Is there a gap in a qubit chain with the moves 0001 ↔ 0111, 0101 ↔ 1000 and 1001 ↔ 1110?

Each site of an infinite chain has the states |0⟩, |1⟩, and H = Σhᵢ, where hᵢ acts on 4 consecutive sites as P₁ + P₂ + P₃ + 2P₄, with orthogonal projectors on
P₁: |0001⟩ + 2|0111⟩
P₂: 3|0101⟩ + |1000⟩
P₃: 2|1001⟩ − |1110⟩
P₄: the span of |0011⟩, |1010⟩
Bound Δ, the infimum of the positive spectrum over all finite defects and domain walls between zero-energy states.

All bounds are rounded outwards (lower ones down, upper ones up). The percentage width comes from the printed bounds, as does the percentage after “at least”, which is rounded down.

Up to period 3, the repeating patterns on which no term acts are 0, 1 and 011.

Upper bounds. H maps a finite defect in such patterns only to other shapes and positions of it, and any positive level among these is at least Δ (z is the Bloch phase per step, tried at ±1). A search of hundreds of defects for low levels gave these examples:
- …000 111… only hops, in steps of 2. On it 5H = 15 + 2z + 2z⁻¹. At z = −1 this is 11/5.
- …110110 000… reaches more than 1000 shapes. Keeping 3, 10, 40, 200, 1000 of them, always adding the narrowest neighbour (widths up to 6, 7, 7, 8, 10), and minimizing ⟨H²⟩/⟨H⟩, which ignores zero modes, gives Δ ≤ 0.0903, 0.0887, 0.0887, 0.0886, 0.0884, the last at z = 1.

On 5 sites, h₁+h₂ splits the strings on which it acts into connected classes. Those with the lowest nonzero levels are:
00001 00111 (and 1 more with this spectrum): [[1,2], [2,14]]/5, characteristic polynomial 5x² − 15x + 2, eigenvalues (15 − √185)/10, (15 + √185)/10
00010 01001 01110: [[1,0,2], [0,4,−2], [2,−2,5]]/5, eigenvalues 0, 3/5, 7/5
00011 01111: [[11,2], [2,4]]/5, characteristic polynomial 5x² − 15x + 8, eigenvalues (15 − √65)/10, (15 + √65)/10
01010 10000 (and 1 more with this spectrum): [[29,3], [3,1]]/10, characteristic polynomial 5x² − 15x + 1, eigenvalues (15 − √205)/10, (15 + √205)/10
01011 10001 10111: [[9,3,0], [3,3,4], [0,4,8]]/10, characteristic polynomial x(50x² − 100x + 49), eigenvalues 0, (10 − √2)/10, (10 + √2)/10

On 7 sites, h₁+h₂+h₃+h₄ has these lowest classes:
0000101 0001000 0010011 0011101 0100100 0110101 0111000: [[11,3,0,4,0,0,0], [3,3,0,0,0,0,4], [0,0,28,−4,0,0,0], [4,0,−4,30,0,0,0], [0,0,0,0,8,0,−4], [0,0,0,0,0,29,3], [0,4,0,0,−4,3,11]]/10, eigenvalues 0.0219, 0.596, 1.09, 1.45, …
the 14 strings connected to 0101010: eigenvalues 0.0596, 0.0823, 0.129, 0.161, …
0101100 1000100 1010010 1011100: [[9,3,0,0], [3,3,0,4], [0,0,28,−4], [0,4,−4,10]]/10, characteristic polynomial 250x⁴ − 1250x³ + 1805x² − 815x + 18, eigenvalues 0.0233, 0.905, 1.18, 2.89
1001010 1010000 1110010 1111100: [[37,3,−4,0], [3,21,0,0], [−4,0,10,−4], [0,0,−4,2]]/10, characteristic polynomial 25x⁴ − 175x³ + 363x² − 227x + 6, eigenvalues 0.0276, 1.11, 2.05, 3.81
1001101 1100100 1110101 1111000: [[28,0,−4,0], [0,8,0,−4], [−4,0,31,3], [0,−4,3,3]]/10, characteristic polynomial 25x⁴ − 175x³ + 375x² − 238x + 12, eigenvalues 0.0551, 1.01, 2.54, 3.40
1100101 1101000 1111001 1111110: [[17,3,−4,0], [3,21,0,0], [−4,0,10,−4], [0,0,−4,2]]/10, characteristic polynomial 125x⁴ − 625x³ + 990x² − 495x + 9, eigenvalues 0.0189, 0.965, 1.72, 2.29

Lower bounds. Let εₘ be the least nonzero level of m consecutive terms with open ends. Terms more than 3 apart commute, so their products are ≥ 0, and ‖h‖ ≤ 2. Squaring the block and adding its translates, as Knabe did, then gives Δ ≥ (mεₘ − 3² × 2)/(m − 3), which no length below makes positive. More flexibly, a semidefinite program makes Σᵢⱼhᵢhⱼ/(m − |i − j|) − γΣhᵢ/m + Y⊗1 − 1⊗Y ≥ 0 on the block, where Y acts on the excited states of m − 1 terms, within each class of strings that they connect. Over all translates Y cancels and only distant products are missing, so H² ≥ γH and Δ ≥ γ.
m | largest matrix | εₘ ≥ | in the class of | unknowns in Y | γ | seconds
4 | 20 | 0.0188 | 1100101 | 116 | fails (≈ −0.47) | 0.07
5 | 70 | 0.0203 | 01011011 | 562 | fails (≈ −0.0083) | 0.2
6 | 440 | 0.0203 | 000000010 | 4283 | 0.0816 | 22

What mattered at m = 6. Each version of that inequality is limited by a worst block state (uncertified), whose products at distance 0, 1, … add up to about the best γ, in units of its energy. With Y = 0 it has 1, ≈0, 69, <1, 14, 16% of its energy on successive terms, whereas Y forces equal shares.
version | % of its energy in the leading parts of h | products by distance | γ
Y = 0 | P₃: 77, P₄: 17, P₂: 6 | 1.167, 0.336, −0.880, −1.659, 0.036, 0.168 | none
no products beyond distance 3 | P₂: 83, P₄: 15, P₁: 2, P₃: <1 | 1.150, −0.954, 0.214, −0.506 | none
full | P₂: 89, P₄: 11, the rest: <1 | 1.1063, −0.8388, 0.1069, −0.4410, 0.1463, 0.0020 | 0.0816

So 0.0816 ≤ Δ ≤ 0.0884, a width of 7.7% of the upper bound. The level ε₆ ≤ 0.0204, with ≈0, 5, <1, 52, 1, 42% of its energy on successive terms, lies at least 75% below Δ: the ends put it inside the bulk gap.